The mixture A₄B₃C₂ in a three-dimensional trap, with Gaussian forces

Four bosons A of mass 1, three bosons B of mass 2 and two bosons C of mass 4 move in ℝ³, each with p²/2m + ½mx² (ħ = ω = 1). A pair at distance r has V = 0.5 exp(−r²) for AA, V = 0.5 exp(−r²) for AB, V = −1.5 exp(−r²) for AC, V = −0.5 exp(−r²) for BB, V = −0.5 exp(−r²) for BC and V = exp(−r²) for CC. E is the ground-state energy.

Bounds, including those on the pairs' levels, are rounded outwards (lower ones down, upper ones up). The gap and percentages come from the printed numbers.

The total mass is 4 + 6 + 8 = 18. Post's identity makes H − 3/2 a sum of pair terms ½wp² + ½kr² + V, with k = mm′/18 and w = (m + m′)²/(18mm′). Bazley's projection certifies their levels.
pair | number | k | w | √(wk) | first order | level ≥
AA | 6 | 1/18 | 2/9 | 0.1111 | 0.1667 + 0.0962 | 0.2320
AB | 12 | 1/9 | 1/4 | 0.16667 | 0.2500 + 0.1265 | 0.3466
AC | 8 | 2/9 | 25/72 | 0.2778 | 0.4167 − 0.4444 | −0.2219
BB | 3 | 2/9 | 2/9 | 0.2222 | 0.3333 − 0.1768 | 0.1261
BC | 6 | 4/9 | 1/4 | 0.3333 | 0.5000 − 0.2160 | 0.2633
CC | 1 | 8/9 | 2/9 | 0.44444 | 0.6667 + 0.5443 | 1.1443
So E ≥ 1.5 + 6 × 0.2320 + 12 × 0.3466 − 8 × 0.2219 + 3 × 0.1261 + 6 × 0.2633 + 1.1443 = 8.3784.

The internal kinetic energy of A₄, B₃ and C₂ can be reshared, since any normalized mix of pᵢ − P/N, pⱼ − P′/N′ and two species' relative momentum is conjugate to r, with P and P′ their total momenta. A share s from N bosons of total mass M gives like pairs w = 4s/M, and n unlike pairs √w = Σ√(s(N − 1)²/Mn) + √((M + M′)²/18MM′n). A gives 0.057 (was 2/9) to AA, 0.073 (was 1/3) to AB and 0.87 (was 4/9) to AC; B gives 0.064 (was 2/9) to AB, 0.44 (was 1/3) to BB and 0.496 (was 4/9) to BC; C gives 0.575 (was 2/9) to AC, 0.371 (was 1/3) to BC and 0.054 (was 4/9) to CC (1.0 s to optimize).
pair | w, rounded down | √(wk) | first order | level ≥
AA | 0.057 × 1 ≥ 0.057000 | 0.05627 | 0.0844 + 0.1751 | 0.1718
AB | [√(0.073 × 3/16) + √(0.064 × 1/18) + √(25/1296)]² ≥ 0.099547 | 0.1052 | 0.1578 + 0.1841 | 0.2814
AC | [√(0.87 × 9/32) + √(0.575 × 1/64) + √(1/32)]² ≥ 0.58709 | 0.3612 | 0.5418 − 0.3526 | 0.0481
BB | 0.44 × 2/3 ≥ 0.29333 | 0.2553 | 0.3830 − 0.1587 | 0.1983
BC | [√(0.496 × 1/9) + √(0.371 × 1/48) + √(49/1296)]² ≥ 0.26741 | 0.3447 | 0.5171 − 0.2113 | 0.2856
CC | 0.054 × 1/2 ≥ 0.027000 | 0.1549 | 0.2324 + 0.7859 | 0.8993
Now E ≥ 1.5 + 6 × 0.1718 + 12 × 0.2814 + 8 × 0.0481 + 3 × 0.1983 + 6 × 0.2856 + 0.8993 = 9.5002.

From above take exp(−½Σar²), with a = 0.032 for AA, 0.063 for AB, 0.43 for AC, 0.33 for BB, 0.55 for BC and 0.63 for CC. A pair has ⟨r²⟩ = (3/2)R and ⟨exp(−r²)⟩ = (1 + R)^(−3/2), where R is its resistance in a network of conductances a. Modes within A have stiffness 4 × 0.032 + 3 × 0.063 + 2 × 0.43 = 1.177, within B have stiffness 4 × 0.063 + 3 × 0.33 + 2 × 0.55 = 2.342 and within C have stiffness 4 × 0.43 + 3 × 0.55 + 2 × 0.63 = 4.63. Energies are rounded up.
pair | R | (3/4)a(1/m + 1/m′) | (3/4)kR | ⟨V⟩ | all such pairs
AA | 2/1.177 ≈ 1.69924 | 0.0480 | 0.0709 | 0.1128 | 1.3902
AB | (3/4)/1.177 + (2/3)/2.342 + 1/2.440 ≈ 1.332 | 0.0709 | 0.1110 | 0.1405 | 3.8688
AC | (3/4)/1.177 + (1/2)/4.63 + 1/4.055 ≈ 0.99181 | 0.4032 | 0.1654 | −0.5336 | 0.2800
BB | 2/2.342 ≈ 0.8540 | 0.2475 | 0.1424 | −0.1980 | 0.5757
BC | (2/3)/2.342 + (1/2)/4.63 + 1/3.920 ≈ 0.6478 | 0.3094 | 0.2160 | −0.2363 | 1.7346
CC | 2/4.63 ≈ 0.4320 | 0.2363 | 0.2880 | 0.5836 | 1.1079
With the centre of mass, E ≤ 10.4572.

So 9.5002 ≤ E ≤ 10.4572. The gap 0.9570 is 10% of the trial state's Σ|⟨V⟩| = 9.23, and resharing closed 54% of Post's. Gaussians of the unrounded widths overshoot the reshared levels by totals of 0.2223 for AA, 0.3140 for AB, 0.2212 for AC, 0.0112 for BB, 0.0223 for BC and 0.0192 for CC, leaving 0.1468 for the trial state's extra kinetic energy and rounding. Attraction wins, as E is below the free 13.5.

Changing only AB gives:
V for AB | A's share to AB | Post | reshared | upper
−0.5 exp(−r²) | 0.305 | 5.274 | 5.958 | 6.586
0.25 exp(−r²) | 0.087 | 7.880 | 8.924 | 9.581
exp(−r²) | 0.085 | 9.044 | 10.152 | 12.022